When do the charges 5 and −6 bind the state (2,0,0)?

An electron in ℝ³ has H = −½Δ − 5/r_A + 6/r_B in atomic units, with A and B fixed R apart. In ξ = (r_A+r_B)/R and η = (r_B−r_A)/R, that state has axial angular momentum m = 0, 2 nodes in ξ and no node in η. We enclose the critical distance R* beyond which its energy E is negative.

Bounds are rounded outwards (lower ones down, upper ones up). Gaps and percentages come from the printed bounds, and the last table's shares are rounded down.

Far apart it is A's n = 3 parabolic state with n₁ = 2 and n₂ = 0, and E ≈ −25/18 + 6/R − 54/(5R²), whose first two terms cancel at R = 4.32. By scaling, a level once bound stays so as R grows. At zero energy, 2r_Ar_B·H splits into X = −∂(ξ²−1)∂ + Rξ and Y = −∂(1−η²)∂ − 11Rη. The state is bound exactly when X's third eigenvalue α and Y's lowest β have α + β < 0.
Put κ² = 2R and x = κ(ξ−1). Expand in Laguerre functions, f = e^(−x/2) Σ cₖLₖ(x). X is the diagonal κ(2k+1) + κ²/2 + ¼, plus D†D with D = x d/dx + ½. D†D is a sum of squares, Σ ¼[k·cₖ₋₁ − (k+1)cₖ₊₁]². On series Σ (2l+1)uₗPₗ(η) of Legendre polynomials, Y has the form Σ [(2l+1)(l²+l−11R)uₗ² + 11R(l+1)(uₗ−uₗ₊₁)²]. Dropping squares lowers every eigenvalue, setting coefficients to zero raises it, and the negative pivots of Gaussian elimination count a form's negative eigenvalues. Forms are shown rounded, but their pivots come from the exact ones.

Take κ = 1.8, so R = 1.62, and drop the squares that reach k ≥ 6 or l ≥ 4. X − 13 leaves a tail ≥ 12.2 and
−9.33c₀² − 5.73c₁² − 2.13c₂² + 1.47c₃² + 5.07c₄² + 8.67c₅² + 0.25c₁² + 0.25(c₀ − 2c₂)² + 0.25(2c₁ − 3c₃)² + 0.25(3c₂ − 4c₄)² + 0.25(4c₃ − 5c₅)²,
with the pivots −9.08 (c₀), −4.48 (c₁), 1.15 (c₂), 8.22 (c₃), 1.23 (c₄), 11.9 (c₅), so α ≥ 13. Y + 13 leaves a tail ≥ 15.1 and this matrix:
l | diagonal | to l+1 | pivot
0 | 13 | −17.82 | 13.0
1 | 45 | −35.64 | 20.6
2 | 95 | −53.46 | 33.3
3 | 103.7 | – | 17.8
With no negative pivot, β ≥ −13, so R* ≥ 1.62.

Take κ = 2, so R = 2, and zero the coefficients with k ≥ 6 or l ≥ 4. X − 15.5 leaves the form
−11.25c₀² − 7.25c₁² − 3.25c₂² + 0.75c₃² + 4.75c₄² + 8.75c₅² + 0.25c₁² + 0.25(c₀ − 2c₂)² + 0.25(2c₁ − 3c₃)² + 0.25(3c₂ − 4c₄)² + 0.25(4c₃ − 5c₅)² + 0.25(5c₄)² + 0.25(6c₅)²,
with the pivots −11.0 (c₀), −6.00 (c₁), 0.0227 (c₂), 7.38 (c₃), −381 (c₄), 20.6 (c₅), so α < 15.5. Y + 15.5 leaves this matrix:
l | diagonal | to l+1 | pivot
0 | 15.5 | −22 | 15.5
1 | 52.5 | −44 | 21.3
2 | 107.5 | −66 | 16.5
3 | 192.5 | – | −71.5
With one negative pivot, β < −15.5, so R* < 2.

With R tuned, longer cuts close in on R*:
Laguerre terms | Legendre terms | R* ≥ | R* < | gap/R* | time
4 | 2 | 0.96 | 3.21 | 124% | 10 ms
6 | 4 | 1.68 | 1.86 | 9.9% | 20 ms
9 | 6 | 1.8203 | 1.8220 | 0.093% | 20 ms
13 | 8 | 1.821643 | 1.821669 | 0.0014% | 30 ms
19 | 8 | 1.82166174 | 1.82166226 | 2.9×10⁻⁵% | 40 ms
The estimate 4.32 was 137% too large.

Past 1.82, separation at E < 0 encloses the energy:
R | E | share of −25/18, at least | large-R series
2 | [−0.0332, −0.0331] | 2.3% | −1.09
2.4 | [−0.114, −0.113] | 8.1% | −0.764
2.9 | [−0.214, −0.213] | 15% | −0.604
3.6 | [−0.339, −0.338] | 24% | −0.556
5.5 | [−0.587, −0.586] | 42% | −0.655
9.1 | [−0.844, −0.843] | 60% | −0.860